Two-electron density-matrix bounds for nitrosyl chloride (ClNO), (6e, 5o)

The model geometry is Cs, with these bond lengths in Å: N–Cl 1.96; N–O 1.13. Angle: O–N–Cl 114°. H is the Coulomb Hamiltonian of 6 electrons in the 5 natural orbitals of a ¹A′ CASSCF/cc-pVDZ solution, with 13 inner orbitals (11 a′, 2 a″) kept full. This finite model is defined by its integrals in double precision, and its lower bounds say nothing about the continuum.

Orbitals (Cs labels; main atomic weights):
1 (a′): nonbonding; N 2s 59%, N 2p 20%
2 (a′): σ(N–O); O 2p 54%, N 2p 41%
3 (a″): π(N–O); O 2p 59%, N 2p 40%
4 (a″): π*(N–O); N 2p 57%, O 2p 40%
5 (a′): σ*(N–O); N 2p 34%, O 2p 28%, N 2s 16%

The determinant Φ with occupations |22200⟩ lies at −588.7135 hartree. E is H's lowest singlet eigenvalue, in millihartree (mEh) from there, and −E will be called the correlation energy. How closely does each positivity condition bound E, and what does it forbid?

Energy bounds are rounded outwards (lower ones down, upper ones up). The gaps and percentages that follow come from the printed numbers, and are rounded down where marked ≥.

⟨H⟩ is linear in the one- and two-electron density matrices (the moments), so its minimum under conditions that every state obeys is a lower bound, here certified in interval arithmetic. The minimizing moments are called the optimum. With annihilators a, occupations n = a†a and their total N, ⟨B†B⟩ ≥ 0 for any linear combination B of monomials aa (D), a†a† (Q) or a†a (G). For aaa (T1) or a†aa (T2), the three-electron terms cancel in ⟨B†B + BB†⟩ ≥ 0. The moments are spin-invariant, and obey the sum rules ⟨X(N − 6)⟩ = ⟨XS_z⟩ = 0 for X = 1 or a†a. So the 6 electrons form 6 singlet and 9 triplet pairs, and the 4 holes 3 and 3. The 106 distinct moments fill blocks of these sizes.
operators | A′ | A″
D, Q, spin 0 | 9 | 6
D, Q, spin 1 | 4 | 6
G, spin 0 | 13 | 12
G, spin 1 | 13 | 12
T1, spin 1/2 | 20 | 20
T1, spin 3/2 | 4 | 6
T2, spin 1/2 | 63 | 62
T2, spin 3/2 | 24 | 26

H couples Φ by V = 206 mEh to a function with occupations |22020⟩ that lies Δ = 944 above it, so those two alone reach about Δ/2 − √(V² + Δ²/4) = −43. Full CI (28 ¹A′ functions) gives a state Ψ with the leading weights |22200⟩ 0.9516, |22020⟩ 0.0286, |21111⟩ 0.0117, |20202⟩ 0.0041, |02220⟩ 0.0029, |20022⟩ 0.0005 and occupations 1.994, 1.979, 1.930, 0.076, 0.022. Ψ proves E ≤ −90.8019 and is numerically exact, so a lower bound's gap to that is its own slack. Among cheaper upper bounds, CISD (16 functions) gives −88.5 and CISDT (24 functions) gives −88.98.

In the ladder, Pauli caps each spin orbital at one electron. An eigenvalue is the least value of a condition's mean square over B with coefficients of norm 1, and the last column has those below −10⁻⁵ of the next two conditions, at each optimum.
conditions | E ≥ | gap | gap over −E | seconds | eigenvalues
D | −1967 | 1876.1981 | 2066% | 0.03 | Q −2.0, G −6.0
D+Pauli | −1457 | 1366.1981 | 1505% | 0.03 | Q −1.0, G −3.7
DQ | −280.2 | 189.3981 | 209% | 0.05 | G −0.35, T1 −0.15
DG | −100.17 | 9.3681 | 10% | 0.07 | Q −0.026, T1 −0.017
DQG | −93.49 | 2.6881 | 3.0% | 0.07 | T1 −0.0019, T2 −0.0035
DQG+T1 | −92.167 | 1.3651 | 1.5% | 0.1 | T2 −0.00079
DQG+T2 | −90.8819 | 0.0800 | 0.088% | 0.3 | T1 −0.00002
DQG+T1+T2 | −90.8790 | 0.0771 | 0.085% | 0.4 | –

D alone lets orbital 1 [nonbonding] hold 2.90 electrons, and Pauli closes 27% of the D gap.

The D+Pauli optimum violates Q, for example on orbitals 2 [σ(N–O)] and 3 [π(N–O)]. For B = a†₂↑a†₃↓, B†B = (1−n₂↑)(1−n₃↓) = 1 − n₂↑ − n₃↓ + n₂↑n₃↓ has the mean 0.004 in Ψ, but −0.454 in that optimum. In all, Q closes 86% of the D+Pauli gap. Imposing this inequality alone gives E ≥ −1431, or 2.2% of the gain from Q. All of Q on these 2 orbitals gives E ≥ −1315, or 12% of that gain.

The DQ optimum violates G, for example on orbitals 2 [σ(N–O)], 3 [π(N–O)], 4 [π*(N–O)] and 5 [σ*(N–O)]. Take B₁ = a†₅↓a₂↓, B₂ = a†₄↑a₃↑ and B₃ = a†₂↑a₅↑.
rounded mean of | Ψ | DQ
B₁†B₁ = n₂↓(1−n₅↓) = n₂↓ − n₂↓n₅↓ | 0.989 | 0.936
B₂†B₂ = n₃↑(1−n₄↑) = n₃↑ − n₃↑n₄↑ | 0.961 | 0.933
B₃†B₃ = (1−n₂↑)n₅↑ = n₅↑ − n₂↑n₅↑ | 0.010 | 0.063
B₁†B₂ = a†₂↓a₅↓a†₄↑a₃↑ = −a†₂↓a†₄↑a₅↓a₃↑ | −0.010 | 0.000
B₁†B₃ = a†₂↓a₅↓a†₂↑a₅↑ = a†₂↑a†₂↓a₅↓a₅↑ | −0.066 | −0.245
B₂†B₃ = a†₃↑a₄↑a†₂↑a₅↑ = −a†₂↑a†₃↑a₅↑a₄↑ | 0.043 | 0.242
For B = B₁ − B₂ + 3B₃, the last column gives ⟨B†B⟩ = 0.936 + 0.933 + 9×0.063 − 2×0.000 − 6×0.245 − 6×0.242 = −0.486, against 1.406 in Ψ. In all, G closes 99% of the DQ gap. Imposing this 3×3 block alone gives E ≥ −239.4, or 22% of the gain from G. All of G on these 4 orbitals gives E ≥ −96.52, or 98% of that gain.

The DG optimum violates Q, for example on orbitals 1 [nonbonding], 3 [π(N–O)] and 4 [π*(N–O)]. Take B₁ = a†₄↑a†₄↓, B₂ = a†₃↑a†₃↓ and B₃ = a†₁↑a†₁↓.
rounded mean of | Ψ | DG
B₁†B₁ = (1−n₄↑)(1−n₄↓) = 1 − n₄↑ − n₄↓ + n₄↑n₄↓ | 0.956 | 0.952
B₂†B₂ = (1−n₃↑)(1−n₃↓) = 1 − n₃↑ − n₃↓ + n₃↑n₃↓ | 0.029 | 0.034
B₃†B₃ = (1−n₁↑)(1−n₁↓) = 1 − n₁↑ − n₁↓ + n₁↑n₁↓ | 0.003 | 0.004
B₁†B₂ = a₄↓a₄↑a†₃↑a†₃↓ = a†₃↑a†₃↓a₄↓a₄↑ | −0.166 | −0.176
B₁†B₃ = a₄↓a₄↑a†₁↑a†₁↓ = a†₁↑a†₁↓a₄↓a₄↑ | −0.052 | −0.086
B₂†B₃ = a₃↓a₃↑a†₁↑a†₁↓ = a†₁↑a†₁↓a₃↓a₃↑ | 0.009 | −0.003
For B = B₁ + 3B₂ + 3B₃, the last column gives ⟨B†B⟩ = 0.952 + 9×0.034 + 9×0.004 − 6×0.176 − 6×0.086 − 18×0.003 = −0.332, against 0.098 in Ψ. In all, Q closes 71% of the DG gap. Imposing this 3×3 block alone gives E ≥ −97.22, or 44% of the gain from Q. All of Q on these 3 orbitals gives E ≥ −97.10, or 46% of that gain.

The DQG optimum violates T1, for example on orbitals 1 [nonbonding], 2 [σ(N–O)], 3 [π(N–O)], 4 [π*(N–O)] and 5 [σ*(N–O)]. Take B₁ = a₄↓a₄↑a₂↑, B₂ = a₅↑a₄↑a₃↓ and B₃ = a₅↑a₂↑a₁↓ (braces are anticommutators).
rounded mean of | Ψ | DQG
{B₁†, B₁} = n₂↑n₄↑n₄↓ + (1−n₂↑)(1−n₄↑)(1−n₄↓) = 1 − n₂↑ − n₄↑ − n₄↓ + n₂↑n₄↑ + n₂↑n₄↓ + n₄↑n₄↓ | 0.0356 | 0.0395
{B₂†, B₂} = n₃↓n₄↑n₅↑ + (1−n₃↓)(1−n₄↑)(1−n₅↑) | 0.0039 | 0.0032
{B₃†, B₃} = n₁↓n₂↑n₅↑ + (1−n₁↓)(1−n₂↑)(1−n₅↑) | 0.0005 | 0.0000
{B₁†, B₂} = [n₄↑ + (1−n₄↑)]a†₂↑a†₄↓a₅↑a₃↓ = a†₂↑a†₄↓a₅↑a₃↓ | 0.0101 | 0.0109
{B₁†, B₃} = −[n₂↑ + (1−n₂↑)]a†₄↑a†₄↓a₅↑a₁↓ = −a†₄↑a†₄↓a₅↑a₁↓ | 0.0001 | −0.0001
{B₂†, B₃} = [n₅↑ + (1−n₅↑)]a†₃↓a†₄↑a₂↑a₁↓ = a†₃↓a†₄↑a₂↑a₁↓ | 0.0000 | −0.0008
For B = B₁ − 3B₂ − 3B₃, the last column gives ⟨B†B + BB†⟩ = 0.0395 + 9×0.0032 + 9×0.0000 − 6×0.0109 + 6×0.0001 − 18×0.0008 = −0.0109, against 0.0140 in Ψ. In all, T1 closes 49% of the DQG gap. Imposing this 3×3 block alone gains next to nothing.

The DQG optimum violates T2, for example on orbitals 2 [σ(N–O)], 3 [π(N–O)], 4 [π*(N–O)] and 5 [σ*(N–O)]. Take B₁ = a†₃↓a₄↑a₂↑, B₂ = a†₄↓a₅↑a₄↑ and B₃ = a†₂↓a₄↑a₃↑.
rounded mean of | Ψ | DQG
{B₁†, B₁} = n₂↑(1−n₃↓)n₄↑ + (1−n₂↑)n₃↓(1−n₄↑) = n₃↓ − n₂↑n₃↓ + n₂↑n₄↑ − n₃↓n₄↑ | 0.0327 | 0.0367
{B₂†, B₂} = n₄↑(1−n₄↓)n₅↑ + (1−n₄↑)n₄↓(1−n₅↑) | 0.0038 | 0.0030
{B₃†, B₃} = (1−n₂↓)n₃↑n₄↑ + n₂↓(1−n₃↑)(1−n₄↑) | 0.0004 | 0.0001
{B₁†, B₂} = −[n₄↑ + (1−n₄↑)]a†₂↑a†₄↓a₅↑a₃↓ = −a†₂↑a†₄↓a₅↑a₃↓ | −0.0101 | −0.0109
{B₁†, B₃} = −[n₄↑ + (1−n₄↑)]a†₂↑a†₂↓a₃↓a₃↑ = −a†₂↑a†₂↓a₃↓a₃↑ | −0.0024 | −0.0005
{B₂†, B₃} = −[n₄↑ + (1−n₄↑)]a†₂↓a†₅↑a₄↓a₃↑ = −a†₂↓a†₅↑a₄↓a₃↑ | 0.0010 | 0.0008
For B = B₁ + 3B₂ − 2B₃, the last column gives ⟨B†B + BB†⟩ = 0.0367 + 9×0.0030 + 4×0.0001 − 6×0.0109 + 4×0.0005 − 12×0.0008 = −0.0089, against 0.0055 in Ψ. In all, T2 closes 97% of the DQG gap. Imposing this 3×3 block alone gives E ≥ −93.32, or 6.5% of the gain from T2. All of T2 on these 4 orbitals gives E ≥ −92.258, or 47% of that gain.

The DQG+T1 optimum violates T2, for example on orbitals 1 [nonbonding] and 3 [π(N–O)]. For B = a†₁↓a₃↑a₁↑, {B†, B} = n₁↑(1−n₁↓)n₃↑ + (1−n₁↑)n₁↓(1−n₃↑) = n₁↓ − n₁↑n₁↓ + n₁↑n₃↑ − n₁↓n₃↑ has the mean 0.00007 in Ψ, but −0.00006 in that optimum. In all, T2 closes 94% of the DQG+T1 gap. Imposing this inequality alone gives E ≥ −92.160, or 0.5% of the gain from T2. All of T2 on these 2 orbitals gives E ≥ −92.160, or 0.5% of that gain.

The optima's moments, here and above, are uncertified. In this selection, n with no arrow counts both spins, and S is an orbital's spin.
rounded mean of | Ψ | DQG+T1+T2 | DQG+T1 | DQG | DQ
n₁ | 1.994 | 1.994 | 1.993 | 1.993 | 1.991
n₂ | 1.979 | 1.979 | 1.978 | 1.977 | 1.874
n₃ | 1.930 | 1.930 | 1.928 | 1.925 | 1.873
n₄ | 0.076 | 0.076 | 0.078 | 0.082 | 0.134
n₅ | 0.022 | 0.022 | 0.023 | 0.023 | 0.128
a†₄↑a†₄↓a₃↓a₃↑ | −0.166 | −0.166 | −0.168 | −0.174 | −0.244
a†₅↑a†₅↓a₂↓a₂↑ | −0.066 | −0.067 | −0.067 | −0.073 | −0.245
a†₄↑a†₄↓a₁↓a₁↑ | −0.052 | −0.053 | −0.054 | −0.053 | −0.062
S₂·S₅ | −0.008 | −0.008 | −0.009 | −0.008 | 0.000
S₃·S₄ | −0.008 | −0.008 | −0.008 | −0.007 | −0.001

So −90.8790 ≤ E ≤ −90.8019. CISD provably holds at least 88.5/93.49 ≥ 94.6% of the correlation energy by DQG, and 88.5/90.8790 ≥ 97.3% by DQG+T1+T2.